Which of P, Q, G, T1 and T2 are needed: the π electrons of the cation [CH2+]OC=CN

The cation C₃H₆NO⁺ (SMILES [CH2+]OC=CN, with its heavy atoms numbered from the left). Bond lengths in Å: C1–O 1.26; C3–C4 1.38; C4–N 1.31. We keep 6 electrons in 5 atom-centred combinations of RHF/6-31G* orbitals, and freeze the other 32. They are 1 = p(C1), 2 = p(O), 3 = p(C3), 4 = p(C4), 5 = p(N).

H = Σ h_pq E_pq + ½ Σ (pq|rs)(E_pq E_rs − δ_qr E_ps), where E_pq = a_p†a_q + b_p†b_q, and a and b annihilate up and down electrons. Our bounds are for this finite model, defined by these rounded integrals, with h_pq = h_qp, (pq|rs) = (qp|rs) = (rs|pq) and all others zero. All energies are in millihartree.
h11 = −1611, h22 = −2395, h33 = −2017, h44 = −1903, h55 = −1952, h12 = −141, h13 = −1, h14 = 4, h15 = 2, h23 = −118, h24 = 6, h34 = −125, h35 = 4, h45 = −129
(11|11) = 622, (11|22) = 368, (11|33) = 215, (11|44) = 147, (11|55) = 112, (22|22) = 843, (22|33) = 346, (22|44) = 218, (22|55) = 146, (33|33) = 612, (33|44) = 331, (33|55) = 212, (44|44) = 638, (44|55) = 344, (55|55) = 689
(12|12) = 6, (23|23) = 4, (34|34) = 6, (35|35) = 1, (45|45) = 5
(11|12) = −1, (11|13) = 4, (11|14) = 2, (11|15) = −3, (11|23) = −3, (11|24) = −2, (11|25) = 1, (11|34) = −1, (11|45) = −2, (22|12) = −14, (22|13) = 4, (22|14) = −2, (22|23) = −12, (22|24) = 1, (22|25) = 2, (22|34) = −2, (22|35) = 1, (22|45) = −4, (33|12) = −1, (33|13) = 4, (33|14) = −2, (33|25) = −1, (33|34) = −7, (33|35) = 7, (33|45) = −6, (44|12) = −1, (44|13) = −2, (44|14) = 3, (44|23) = −1, (44|24) = 3, (44|25) = −1, (44|34) = −9, (44|35) = 1, (44|45) = −7, (55|13) = −1, (55|14) = 2, (55|15) = −4, (55|23) = −1, (55|24) = 1, (55|34) = −7, (55|35) = 9, (55|45) = −4
(12|23) = 1, (34|35) = −1, (34|45) = −1, (35|45) = −1

We want the energy E of the lowest singlet to within 1.5. In which order should the standard conditions be added, and which make others redundant? The variational 2-RDM (two-electron reduced density matrix) lower bound, or bootstrap, is a semidefinite program. Its unknowns are the one- and two-body moments (expectation values), and it minimizes ⟨H⟩ under conditions that the true state meets. The moments that it finds, the minimizer, need not be those of any state. They can be taken real, and averaged over spin rotations. They obey the sum rules ⟨N⟩ = 6, ⟨E_pq N⟩ = 6⟨E_pq⟩ and ⟨S²⟩ = 0, with ⟨b_p†a_q S₊⟩ = 0 since S₊ = Σ a_p†b_p annihilates a singlet. The usual conditions are ⟨O†O⟩ ≥ 0 for every O that removes two electrons (the P condition), adds two (Q) or moves one (G), and each splits into a singlet and a triplet block by the spin of O. We start with P alone. We leave aside doublet T2, which is by far the largest block. At each step we try several further conditions, and keep the cheapest that meets the target, or else the cheapest that gains at least half as much as the best.

For orbital 1, say, α1 = a1†a1, β1 = b1†b1, α1′ = 1 − α1, n1 = E11, m1 = 2 − n1, q1 = n1 − 1, S1 is its spin, and z1 and s1 project on zero and single occupation. A configuration lists the number of electrons in each orbital. The upper bound comes from a trial state, here the lowest singlet eigenvector, at −8510.183. Its main configurations, with their weights rounded down, are 11112 17.9%, 02112 14.5%, 11202 13.3%, 11211 8.5%, 02202 8.1%, 12102 5.7%. Numbers are computed in floating point unless they are called proved. Proved bounds are rounded outwards. Unproved energies and gains can be off by 1 in their last digit, as we round them so that they add up. Working uses the printed numbers, an expectation value given without working uses the unrounded moments, and a 0 may be a small number rounded.

Step 1. P alone gives −11152.893, which leaves a gap of 2642.710. We show a few of the moments, rounded, in units of 10⁻³. We mostly pick ones that differ a lot from the trial state's, or that a test below depends on.
moment | meaning | trial state | minimizer
q2 | excess electrons in p(O) | 457 | 1792
s2 | p(O) singly occupied | 490 | 2791
z5 | p(N) empty | 8 | −1686
q2m5 | excess electrons in p(O) times holes in p(N) | 147 | −6244
q4m5 | excess electrons in p(C4) times holes in p(N) | 108 | 1307
S2·S5 | spin correlation of p(O) and p(N) | 8 | −1877
E45 | an electron from p(N) to p(C4) | 581 | 912
Against the trial state, the minimizer changes the terms of H that move no electrons by −2805.03. Among the others, it saves most on moving an electron from p(N) to p(C4) (−96.36).

To find the numbered tests, we scan thousands of simple inequalities at the minimizer, and pick a few that it breaks, favouring short ones with a large estimated gain.

(1) X = m5 − q4, or 3 less the electrons in p(C4) and p(N), takes integer values, so X² ≥ X.
⟨X⟩ = ⟨m5 − q4⟩ = −686 − (−689) = 3
⟨X²⟩ = ⟨1 + m5 − s4 + 2 z5 − 2 q4m5⟩ = 1000 + (−686) − 311 + 2(−1686) − 2(1307) = −5983
⟨½X(X − 1)⟩ = ½(−5983) − ½(3) = −2993, which is impossible. The trial state gives 29.8.

(2) This tests a diagonal element of Q on p(O), with u = a2†b2†.
⟨u†u⟩ = ⟨α2′β2′⟩ = ⟨1 − α2 − β2 + α2β2⟩ = 1000 − 1396 − 1396 + 0 = −1792, which is impossible. The trial state gives 26.3.

Erdahl's T1 condition is ⟨O†O + OO†⟩ ≥ 0 for any sum O of products of three annihilators. The three-body terms cancel. T2 is like T1, but for products of a creator followed by two annihilators. Doublet or quartet limits O to that spin.
A condition's cost is its number of Lagrange multipliers: one for an equation or inequality, and r(r + 1)/2 for each spin block with r rows, which makes 1000 for P, Q and G. Its least eigenvalue is that of its matrix at the current minimizer, in the moments' units, with a row for each distinct product of operators. Its gain is the rise in the bound when we add it and solve again.
condition | cost | least eigenvalue | gain
singlet Q | 120 | −1999 | 2262.239
triplet Q | 55 | −500 | 1477.194
singlet G | 325 | −5999 | 2609.709
triplet G | 325 | −2999 | 2073.037
doublet T1 | 820 | −2000 | 2429.746
quartet T1 | 55 | −500 | 1477.194
quartet T2 | 1275 | −2999 | 2600.199
We keep triplet Q, and the gap falls to 1165.516.

Step 2.
moment | meaning | trial state | minimizer
s2 | p(O) singly occupied | 490 | 1756
z5 | p(N) empty | 8 | −883
q1q2 | excess electrons in p(C1) times excess electrons in p(O) | −339 | −807
S2·S5 | spin correlation of p(O) and p(N) | 8 | −1238
E21² | a pair from p(C1) to p(O) | 167 | 0

(3) This tests the amplitude for moving an electron from p(C1) to p(O) with the T1 operators u = a1a2b2 and v = a1b1a2, writing (u,v) for ⟨u†v + vu†⟩.
(u,u) = ⟨α1α2β2 + α1′α2′β2′⟩ = ⟨1 − α1 − α2 − β2 + α1α2 + α1β2 + α2β2⟩ = 1000 − 291 − 879 − 879 + 176 + 89 + 0 = −784, which is already impossible
(v,v) = ⟨α1β1α2 + α1′β1′α2′⟩ = ⟨1 − α1 − β1 − α2 + α1β1 + α1α2 + β1α2⟩ = 1000 − 291 − 291 − 879 + 2 + 176 + 89 = −194, which is already impossible
(u,v) = ⟨b2†b1 − b2†b1α1 − b2†b1α2⟩ = 265 − 2 − 0 = 263
For O = 3u − v, (O,O) = 9(−784) + (−194) − 6(263) = −8828, which is impossible. The trial state gives 957.

(4) This tests the spins and occupations of p(C4) and p(N) with the Q operators u = a5†b5†, v = a4†b5† and w = b4†a5†.
⟨u†u⟩ = ⟨α5′β5′⟩ = −883, which is already impossible
⟨v†v⟩ = ⟨α4′β5′⟩ = ⟨β5′ − α4β5′⟩ = 57 − 172 = −115, which is already impossible
⟨w†w⟩ = ⟨β4′α5′⟩ = ⟨α5′ − β4α5′⟩ = 57 − 172 = −115, which is already impossible
⟨u†v⟩ = ⟨−a4†a5β5′⟩ = −196
⟨u†w⟩ = ⟨b4†b5α5′⟩ = 196
⟨v†w⟩ = ⟨−a4†b5†b4a5⟩ = 116
For O = 3u + v − w, ⟨O†O⟩ = 9(−883) + (−115) + (−115) + 6(−196) − 6(196) − 2(116) = −10761, which is impossible. The trial state gives 128.

condition | cost | least eigenvalue | gain
singlet Q | 120 | −994 | 1143.827
singlet G | 325 | −2063 | 1140.907
triplet G | 325 | −1149 | 878.402
doublet T1 | 820 | −972 | 1026.640
quartet T1 | 55 | 0 | 0.000
quartet T2 | 1275 | −1245 | 1141.804
The last addition has cut the gain of quartet T1 from 1477.194 to 0.000. We keep singlet Q, and the gap falls to 21.689.

Step 3.
moment | meaning | trial state | minimizer
s3 | p(C3) singly occupied | 546 | 613
S1·S5 | spin correlation of p(C1) and p(N) | −38 | −92
S2·S3 | spin correlation of p(O) and p(C3) | −55 | −108
E32 | an electron from p(O) to p(C3) | 356 | 393
E41E23 | electrons from p(C1) to p(C4) and from p(C3) to p(O) | −359 | −502

(5) This tests the amplitude for moving two electrons from p(C1) and p(C3) to p(O) and p(C4) with the T2 operators u = b2†a1a5, v = b3†a4a5 and w = b2†a2a4.
(u,u) = ⟨α1β2′α5 + α1′β2α5′⟩ = ⟨α1 − α1β2 − α1α5′ + β2α5′⟩ = 389 − 336 − 135 + 128 = 46
(v,v) = ⟨β3′α4α5 + β3α4′α5′⟩ = ⟨α4 − β3α4 + β3α5′ − α4α5′⟩ = 445 − 315 + 94 − 183 = 41
(w,w) = ⟨α2β2′α4 + α2′β2α4′⟩ = ⟨β2 − α2β2 + α2α4 − β2α4⟩ = 726 − 470 + 355 − 329 = 282
(u,v) = ⟨−a4†b2†b3a1⟩ = 49
(u,w) = ⟨a2†a4†a5a1⟩ = 92
(v,w) = ⟨a2†b3†b2a5⟩ = −5
For O = 3u − 2v − w, (O,O) = 9(46) + 4(41) + 282 − 12(49) − 6(92) + 4(−5) = −300, which is impossible. The trial state gives 346.

(6) This tests the amplitude for moving an electron from p(C3) to p(C4) with the T1 operators u = a3b3a4, v = a4b4a5 and w = a3b4a5.
(u,u) = ⟨α3β3α4 + α3′β3′α4′⟩ = ⟨1 − α3 − β3 − α4 + α3β3 + α3α4 + β3α4⟩ = 1000 − 625 − 625 − 445 + 318 + 118 + 315 = 56
(v,v) = ⟨α4β4α5 + α4′β4′α5′⟩ = ⟨α5′ + α4β4 − α4α5′ − β4α5′⟩ = 184 + 132 − 183 − 77 = 56
(w,w) = ⟨α3β4α5 + α3′β4′α5′⟩ = ⟨α5′ + α3β4 − α3α5′ − β4α5′⟩ = 184 + 315 − 113 − 77 = 309
(u,v) = ⟨−a3†b3†b4a5⟩ = 28
(u,w) = ⟨a4†b3†b4a5⟩ = 125
(v,w) = ⟨a4†a3β4 − a4†a3α5′⟩ = 136 − 7 = 129
For O = 5u + 5v − 4w, (O,O) = 25(56) + 25(56) + 16(309) + 50(28) − 40(125) − 40(129) = −1016, which is impossible. The trial state gives 710.

condition | cost | least eigenvalue | gain
singlet G | 325 | −111 | 16.823
triplet G | 325 | −46 | 8.155
doublet T1 | 820 | −75 | 20.871
quartet T1 | 55 | 0 | 0.000
quartet T2 | 1275 | −75 | 21.283
We keep doublet T1, and the gap falls to 0.818.

That meets the target. Have later blocks made earlier ones redundant? We try without each, as long as one of P, Q and G stays whole to keep the moments bounded.
without | cost saved | gap
singlet P | 120 | 1.253
triplet P | 55 | 0.818
triplet Q | 55 | 0.864
singlet Q | 120 | 138.876
doublet T1 | 820 | 21.689
We drop singlet P, the most costly that the target can spare.

without | cost saved | gap
triplet P | 55 | 1.253
doublet T1 | 820 | 637.254
We drop triplet P.

without | cost saved | gap
doublet T1 | 820 | 637.254
The target needs each of these.

T2′ extends T2 by letting each of its two squares add its own single annihilators, on any of the same orbitals, to O.
We are left with triplet Q, singlet Q and doublet T1, which cost 995 and leave 1.253. For comparison, P, Q and G leave 3.149, and all nine blocks leave 0.064. Adding all of T2′ to those, at a cost of 10455, would leave 0.003.

For the conditions that we kept, the Lagrange multipliers write H as a constant plus terms with nonnegative expectation values (a sum-of-squares certificate, too long to print). Rounding them and the trial state, checking in exact arithmetic and rounding the result outwards proves −8511.436 ≤ E ≤ −8510.182.
Evaluating the certificate in the trial state shows where the remaining gap is, rounded so as to add up: 0.006 in triplet Q, 0.245 in singlet Q and 1.002 in doublet T1.